TM gap above band 1 of a square photonic crystal of round rods, with plane group p4mm

Light in the plane of an infinite crystal obeys −∇²E = (2πν)² εE, for the field perpendicular to the plane, where ν is 1 over the vacuum wavelength. The cell is spanned by perpendicular vectors of length 1. With centres in fractional coordinates, ε = 12 in a disc of radius 0.25 centred at (1/2, 1/2); and ε = 2 elsewhere. Bound max ν₁(k) and min ν₂(k) over the Brillouin zone.

Bounds, including that on |k|, are rounded outwards (lower ones down, upper ones up). So are the percentages that bound gap/midgap, which come from the printed bounds on ν.

Wave vectors are listed in the reciprocal basis, so exp(2πi G·r) is periodic for integers G = (h, j), and |G|² = h² + j². The discs fill f = π×0.25² ≈ 0.1963 of the cell. So ε has mean 3.963 and Fourier coefficients 10 × f F S, where F = 2J₁(x)/x at x = 2π|G| × radius, and S is the mean of exp(−2πi G·r) over the centres. These are the first few, with each entry calculated from unrounded values:

G | G² | x | F | S | coefficient
(1, 0) | 1 | 1.57 | 0.722 | −1 | −1.417
(1, 1) | 2 | 2.22 | 0.498 | 1 | 0.977
(2, 0) | 4 | 3.14 | 0.181 | 1 | 0.356
(2, 1) | 5 | 3.51 | 0.075 | −1 | −0.148
(2, 2) | 8 | 4.44 | −0.097 | 1 | −0.190
(3, 0) | 9 | 4.71 | −0.120 | −1 | 0.235
(3, 1) | 10 | 4.97 | −0.130 | 1 | −0.256

Write [g] for a function's matrix in the kept plane waves. Ritz's method, with [ε], gives upper bounds. By Cauchy–Schwarz, multiplication by a positive g is at least the operator that is [1/g]⁻¹ on those waves and 0 on the rest. Apply that to g = c − ε, with a constant c > 12. The omitted waves then decouple and see ε = c. So replacing [ε] by c − [1/g]⁻¹ gives lower bounds, so long as each omitted wave has |k + G|² ≥ cν².

For example, at k = (1/2, 0) keep the two waves with |k + G|² = 0.25, the next having 1.25. The better standing wave puts 0.1963 + 0.1417 of its square in the discs, so ν₁² ≤ 0.25/(0.3380×12 + 0.6620×2), or ν₁ ≤ 0.216. For ν = 0.198, c ≈ 31.88, and the replacement's larger eigenvalue is c − 1/(0.3380×0.050302 + 0.6620×0.033467) ≈ 6.342, at most |k|²/ν² ≈ 6.377. So ν₁ ≥ 0.198 there.

Symmetry and time reversal leave 1/8 of the zone, a triangle with corners Γ = (0, 0), X = (1/2, 0) and M = (1/2, 1/2). There |k| ≤ 0.708, so c = (least omitted |G| − 0.708)²/0.48², rounded down, serves up to ν = 0.48. Where a coarse search puts the edges:

waves | next G² | c | ν₁ at M | ν₂ at X | time
13 | 5 | 10.1 | ≤ 0.248, no lower bound | ≤ 0.306, no lower bound | 4 ms
45 | 16 | 47 | [0.2441, 0.2458] | [0.2999, 0.3022] | 9 ms
137 | 45 | 156 | [0.24539, 0.24562] | [0.30164, 0.30197] | 42 ms
349 | 113 | 427 | [0.245557, 0.245607] | [0.301865, 0.301938] | 0.3 s

With 349 waves, the symmetry points and corners have:

k | vacuum ν² | ν₁ | ν₂
Γ | 0, 1 (×4) | [0.000, 0.001] | [0.444, 0.445]
X | 1/4 (×2) | [0.203, 0.205] | [0.301, 0.302]
M | 1/2 (×4) | [0.245, 0.246] | [0.376, 0.377]

The quadratic form is convex in k. So on a triangle, the top Ritz value in the centre's lowest state is greatest at a corner, and bounds ν₁ from above. Five triangles give ν₁ ≤ 0.2523:

corners | its ν there
Γ, X, (1/4, 1/4) | 0.0341, 0.2396, 0.1709
(1/4, 1/4), X, (1/2, 1/4) | 0.1848, 0.2150, 0.2357
(1/4, 1/4), (1/2, 1/4), (3/8, 3/8) | 0.1812, 0.2369, 0.2299
(3/8, 3/8), (1/2, 1/4), (1/2, 3/8) | 0.2331, 0.2263, 0.2411
(3/8, 3/8), (1/2, 3/8), M | 0.2351, 0.2405, 0.2523

For ν₂, take the lower-bound form, replace it by its tangent in k at the centre, and add a large penalty, of rank one, on its own lowest state there. The least eigenvalue is then at most ν₂², and concave in k, so it's least at a corner. Five triangles give ν₂ ≥ 0.2754:

corners | its ν there
Γ, (1/4, 0), (1/4, 1/4) | 0.4371, 0.3633, 0.3575
(1/4, 0), (3/8, 1/8), (1/4, 1/4) | 0.3615, 0.3277, 0.3643
(1/4, 0), X, (3/8, 1/8) | 0.3582, 0.2789, 0.3289
(1/4, 1/4), X, (1/2, 1/4) | 0.3521, 0.2754, 0.3182
(1/4, 1/4), (1/2, 1/4), M | 0.3408, 0.3213, 0.3521

Now bisect the worst cell repeatedly, each half keeping its parent's bound if that is better.

triangles | max ν₁ ≤ | min ν₂ ≥ | gap/midgap ≥ | time
1 + 1 | 0.3163 | 0.2545 | not proved | 0.1 s
5 + 5 | 0.2523 | 0.2754 | 8.7% | 0.6 s
20 + 20 | 0.2457 | 0.3016 | 20.4% | 2.4 s
20 + 80 | 0.2457 | 0.3018 | 20.4% | 7.7 s

So 0.2457 < ν < 0.3018 has no TM mode. Conversely ν₁ ≥ 0.245557 at M and ν₂ ≤ 0.301938 at X, which encloses both edges and limits the ratio to 20.6%. Before rounding, the cutoff's uncertainty in those two levels makes up nearly all of the enclosures' combined width. Those two Ritz states hold 93% and 40% of their electric energy where ε = 12.

TE modes fill this gap: band 1 runs from 0 at Γ to above 0.376 at M.

With 145 waves and other sizes:

radius | max ν₁ | min ν₂
0.22 | [0.259, 0.261] | [0.319, 0.320]
0.24 | [0.249, 0.251] | [0.307, 0.309]
0.26 | [0.241, 0.242] | [0.295, 0.296]
0.28 | [0.234, 0.235] | [0.282, 0.283]

Raising ε anywhere lowers every frequency, so 0.261 < ν < 0.282 stays free of TM modes even if each radius errs independently by up to 0.03.